Certifying the spin gap of a C₁₀H₈ anion with two pentagons in the Hubbard model

The neutral parent is C₁₀H₈, with the SMILES [CH2]C1=CC2=CC([CH2])=CC2=C1. Its 10 carbons, numbered in that order, have one π orbital each, and the 11 bonds are 1–2–…–7, 8–9–10, 2–10, 4–9 and 6–8. The Hamiltonian is H = −t Σ hᵢⱼ + U Σ nᵢ↑nᵢ↓, where hᵢⱼ = Σσ (c†ᵢσ cⱼσ + h.c.) hops along a bond. Here t = 1 and U = 1, so energies are in units of t.

For 11 π electrons in this finite lattice model, E(S) is the lowest energy with total spin S. Which spin lies lowest, and by how much?

Bounds are rounded outwards (lower ones down, upper ones up). Gaps and percentages come from the rounded numbers.

The Hückel levels are −2.414, −1.732, −1 (twice), 0 (twice), 0.414, 1.732 and 2 (twice), so 11 free electrons leave an open shell, with three in the two orbitals at 0. That level is spanned by |1⟩ − |3⟩ + |5⟩ − |7⟩ and |3⟩ − |5⟩ + |8⟩ − |10⟩. The table has the first four of the five possible spins.

S | multiplets | free electrons | E(S) ≤ (Lanczos vector)
1/2 | 27,720 | −12.29 | −9.518
3/2 | 19,800 | −11.88 | −9.314
5/2 | 4,950 | −9.15 | −6.933
7/2 | 440 | −6.15 | −4.439

The trial states suggest Δ = E(3/2) − E(1/2) ≈ 0.204, but a positive lower bound on Δ needs a lower bound on E(3/2) above −9.518. We minimize ⟨H⟩ over moments for which ⟨A†B⟩ is a positive semidefinite matrix, and verify the dual solution in interval arithmetic. The sector enters as ⟨A†Z⟩ = 0 for Z = Σnᵢ − 11 and the total Sᶻ − S and S⁺, which annihilate a multiplet's top state. Moments are averaged over the four permutations of the atoms that preserve H. Rung 0 draws A and B from 1, cᵢσ, nᵢ, nᵢ↑nᵢ↓, cᵢ↑cᵢ↓ and the spins Sᵢ, and each later rung adds a family, all together with adjoints, spin-rotated images and i ↔ j.

rung | added | moments | seconds | E(1/2) ≥ | E(3/2) ≥ | Δ ≥ | Δ ≤
0 | – | 202 and 202 | 0.3 | −11.293 | −10.879 | −1.361 | 1.979
1 | nᵢ↓cᵢ↑ on the 10 atoms | 286 and 286 | 0.5 | −9.844 | −9.397 | 0.121 | 0.530
2 | Sᶻᵢcⱼ↑ + S⁻ᵢcⱼ↓ on the 11 bonds | 601 and 601 | 1.7 | −9.681 | −9.357 | 0.161 | 0.367
3 | Sᶻᵢcₖ↑ + S⁻ᵢcₖ↓ on the 16 pairs i, k two bonds apart | 1411 and 1411 | 12 | −9.612 | −9.342 | 0.176 | 0.298
4 | nᵢcⱼ↑ on the 11 bonds | 2112 and 2112 | 38 | −9.606 | −9.334 | 0.184 | 0.292
5 | c†c and cc on all 45 pairs (the D, Q and G conditions) | 3692 and 3692 | 177 | −9.546 | −9.325 | 0.193 | 0.232
6 | c†ⱼ↓cᵢ↑cᵢ↓ on the 11 bonds | 4463 and 4463 | 200 | −9.541 | −9.323 | 0.195 | 0.227

Rung 1 is the first to prove Δ > 0, and the last bracket is 16% as wide as the expected gap. For the other spins, rung 0 without the condition on S⁺ gives E(S) ≥ −8.145 for all S ≥ 5/2. So the ground state is a doublet, and these bounds put every other spin at least 0.195 higher. The differences of each rung's two lower bounds, 0.447, 0.324, 0.270, 0.272, 0.221 and 0.218 from rung 1 on, are only estimates. At rung 4, a rotation-invariant mixture with only ⟨S²⟩ ≥ 15/4 has 1011 moments and gives E(3/2) ≥ −9.624, a loss of 0.290. Keeping Sᶻ = 3/2 but dropping the condition on S⁺ gives −9.334, with no loss at these digits.

Some uncertified moments at rung 6, beside the symmetry-averaged trial states', are:

moment | S = 1/2, optimum | S = 1/2, trial | S = 3/2, optimum | S = 3/2, trial
⟨Sᶻ₁⟩ | −0.001 | −0.006 | 0.333 | 0.334
⟨Sᶻ₂⟩ | −0.008 | −0.008 | −0.010 | −0.010
⟨Sᶻ₃⟩ | 0.136 | 0.139 | 0.200 | 0.200
⟨Sᶻ₄⟩ | −0.013 | −0.014 | 0.027 | 0.026
⟨h₁₂⟩ | 1.334 | 1.340 | 1.116 | 1.118
⟨h₂₃⟩ | 0.973 | 0.973 | 1.069 | 1.070
⟨h₃₄⟩ | 1.177 | 1.181 | 1.059 | 1.060
⟨h₄₉⟩ | 0.808 | 0.804 | 0.990 | 0.992
electrons per orbital at −1.732 | 1.989 | 1.989 | 1.989 | 1.989
electrons per orbital at −1.000 | 1.982 | 1.986 | 1.985 | 1.987
electrons per orbital at 0.000 | 1.439 | 1.446 | 1.001 | 1.001
electrons per orbital at 0.414 | 0.130 | 0.118 | 1.005 | 1.006
electrons per orbital at 1.732 | 0.020 | 0.016 | 0.015 | 0.013

For other values of U the first rungs give these lower bounds on Δ.

U | E(1/2) ≤ | E(3/2) ≤ | difference | rung 1 | rung 2 | rung 3 | rung 4
2 | −7.106 | −7.014 | 0.092 | −0.205 | −0.044 | 0.003 | 0.024
4 | −3.131 | −3.119 | 0.012 | −0.783 | −0.335 | −0.239 | −0.178
8 | 2.841 | 2.829 | −0.012 | −1.384 | −0.602 | −0.457 | −0.323
16 | 12.177 | 12.166 | −0.011 | −1.672 | −0.719 | −0.527 | −0.341